Replacing the long-range repulsion in a C₁₂H₁₀ non-Kekulé diradical with two squares by a short-range lower bound

The molecule is C₁₂H₁₀, with the SMILES [CH2]C(=C)C1=C([CH2])C=C1C1=CC=C1. Its 12 carbons, numbered in that order, have one π orbital each, and the 13 bonds are 1–2–3, 4–5–6, 7–8–9–10–11–12, 2–4, 4–8, 5–7 and 9–12. The Hamiltonian is H = −t Σ hᵢⱼ + U Σ nᵢ↑nᵢ↓ + Σ Vᵢⱼ(nᵢ − 1)(nⱼ − 1), where hᵢⱼ = Σσ (c†ᵢσ cⱼσ + h.c.) hops along a bond. Here t = 2.4 eV and U = 11.26 eV. The geometry is idealized as flat, with bonds of 1.4 Å, regular rings, radial bonds from the rings and 120° angles in the chains; 1–2–4–5 and 4–8–9–10 are trans. The last sum has each pair of atoms once. At r Å apart, Vᵢⱼ is Ohno's form U/√(1 + (Ur/14.4)²) rounded to 0.01 eV, which at the shortest distances gives 7.59 eV at 1.40 Å, 6.11 eV at 1.98 Å and 5.25 eV at 2.425 Å.

E₀ is the lowest energy of this finite Pariser–Parr–Pople model with 12 π electrons. How much of the repulsion can a short-range model keep, while staying below it as an operator?

Bounds are rounded outwards (lower ones down, upper ones up), and the uniform repulsion W is rounded down. Errors come from the printed numbers.

Up to one-body terms the repulsion is ½Σᵢⱼ Vᵢⱼnᵢnⱼ, with Vᵢᵢ = U. Some of its rows are:
atom 1: 11.26, 7.59, 5.25, 5.25, 3.60, 2.93, 3.24, 4.30, 4.06, 3.00, 3.13, 4.39
atom 2: 7.59, 11.26, 7.59, 7.59, 4.99, 3.98, 3.98, 4.99, 3.98, 2.91, 2.80, 3.72
atom 3: 5.25, 7.59, 11.26, 5.25, 4.30, 4.06, 3.24, 3.60, 2.93, 2.29, 2.21, 2.76
atom 4: 5.25, 7.59, 5.25, 11.26, 7.59, 4.99, 6.11, 7.59, 4.99, 3.49, 3.09, 3.98
atom 5: 3.60, 4.99, 4.30, 7.59, 11.26, 7.59, 7.59, 6.11, 3.98, 3.09, 2.61, 3.09
atom 6: 2.93, 3.98, 4.06, 4.99, 7.59, 11.26, 4.99, 3.98, 2.91, 2.40, 2.09, 2.40

Put xᵢ = nᵢ − 1, so that Σxᵢ = 0; all eigenvalues below are on such neutral vectors. If V − W is positive semidefinite on them, dropping ½x·(V − W)x can only lower the energy. This is Onsager's argument, and it leaves the repulsion W and a one-body potential. The simpler model's ground state, tried in the full H, also gives an upper bound. A uniform on-site W can be as large as V's least eigenvalue, 1.590 eV, whose charge pattern is (0.10, −0.32, 0.08, 0.49, −0.35, 0.09, 0.27, −0.49, 0.37, −0.17, 0.10, −0.18). With W = 1.58 eV, the dropped term's mean in H's numerical ground state is spread over V's eigenvectors as follows.

eigenvalue v | ⟨x²⟩ along it | ½(v − 1.58)⟨x²⟩
1.590 | 0.5825 | 0.003
2.037 | 0.4944 | 0.113
2.480 | 0.5405 | 0.243
2.989 | 0.4637 | 0.327
4.635 | 0.2975 | 0.454
4.864 | 0.3296 | 0.541
4.957 | 0.2796 | 0.472
5.896 | 0.2324 | 0.502
9.021 | 0.1932 | 0.719
14.079 | 0.0713 | 0.446
20.338 | 0.0480 | 0.450

A small semidefinite program then chooses, for each of three ranges, a W that is positive semidefinite on neutral vectors and makes that mean nearly least, and V − W ⪰ 0 is checked exactly after rounding. The longest-ranged W is not shown. The table has each entry where some W isn't 0.

atom or pair | V | W on-site | W up to one bond
1 | 11.26 | 5.29 | 5.19
2 | 11.26 | 0.55 | 4.95
3 | 11.26 | 4.88 | 4.85
4 | 11.26 | 2.32 | 3.72
5 | 11.26 | 0.43 | 3.22
6 | 11.26 | 5.12 | 5.99
7 | 11.26 | 3.75 | 4.46
8 | 11.26 | 0.33 | 3.89
9 | 11.26 | 2.22 | 2.76
10 | 11.26 | 0.61 | 4.72
11 | 11.26 | 4.00 | 6.49
12 | 11.26 | 0.45 | 4.13
1–2 | 7.59 | 0 | 1.96
2–3 | 7.59 | 0 | 1.65
2–4 | 7.59 | 0 | 1.41
4–5 | 7.59 | 0 | 0.76
4–8 | 7.59 | 0 | 0.82
5–6 | 7.59 | 0 | 1.45
5–7 | 7.59 | 0 | 0.82
7–8 | 7.59 | 0 | 1.38
8–9 | 7.59 | 0 | 1.08
9–10 | 7.59 | 0 | 0.36
9–12 | 7.59 | 0 | 0.47
10–11 | 7.59 | 0 | 2.23
11–12 | 7.59 | 0 | 1.92

Each interacting model's energy is certified by Barta's inequality in Lieb's cone of spin-reflection-positive states, in about 15 s. The best determinant found, with Sᶻ = 1, gives −22.591 eV, which is 1.009 eV above the last row's upper bound. Errors are measured from that bound, as shares of this correlation energy.

W | largest eigenvalue of V − W | dropped term's mean in H's state | Σ⟨nᵢ↑nᵢ↓⟩ in the simpler model | E₀ ≥ | E₀ ≤ | lower bound's error
none (Hartree) | 20.34 | 7.060 | degenerate | −32.523 | – | 884%
uniform on-site | 18.76 | 4.270 | 2.25 | −28.756 | −22.425 | 511%
on-site | 18.25 | 3.155 | 2.10 | −27.384 | −22.745 | 375%
up to one bond | 13.30 | 1.337 | 1.91 | −25.097 | −23.402 | 148%
up to two bonds | 5.82 | 0.622 | 1.83 | −24.258 | −23.560 | 65%
all of V | 0.00 | 0.000 | 1.77 | −23.601 | −23.600 | –

Cutting V off in the fluctuations x, while keeping the one-body potential, isn't safe. Taking U alone or U and the bonds' Vᵢⱼ as W leaves least eigenvalues of −9.67 and −10.17 eV in V − W, and gives energies of about −14.340 and −37.321 eV, the first of which is above E₀.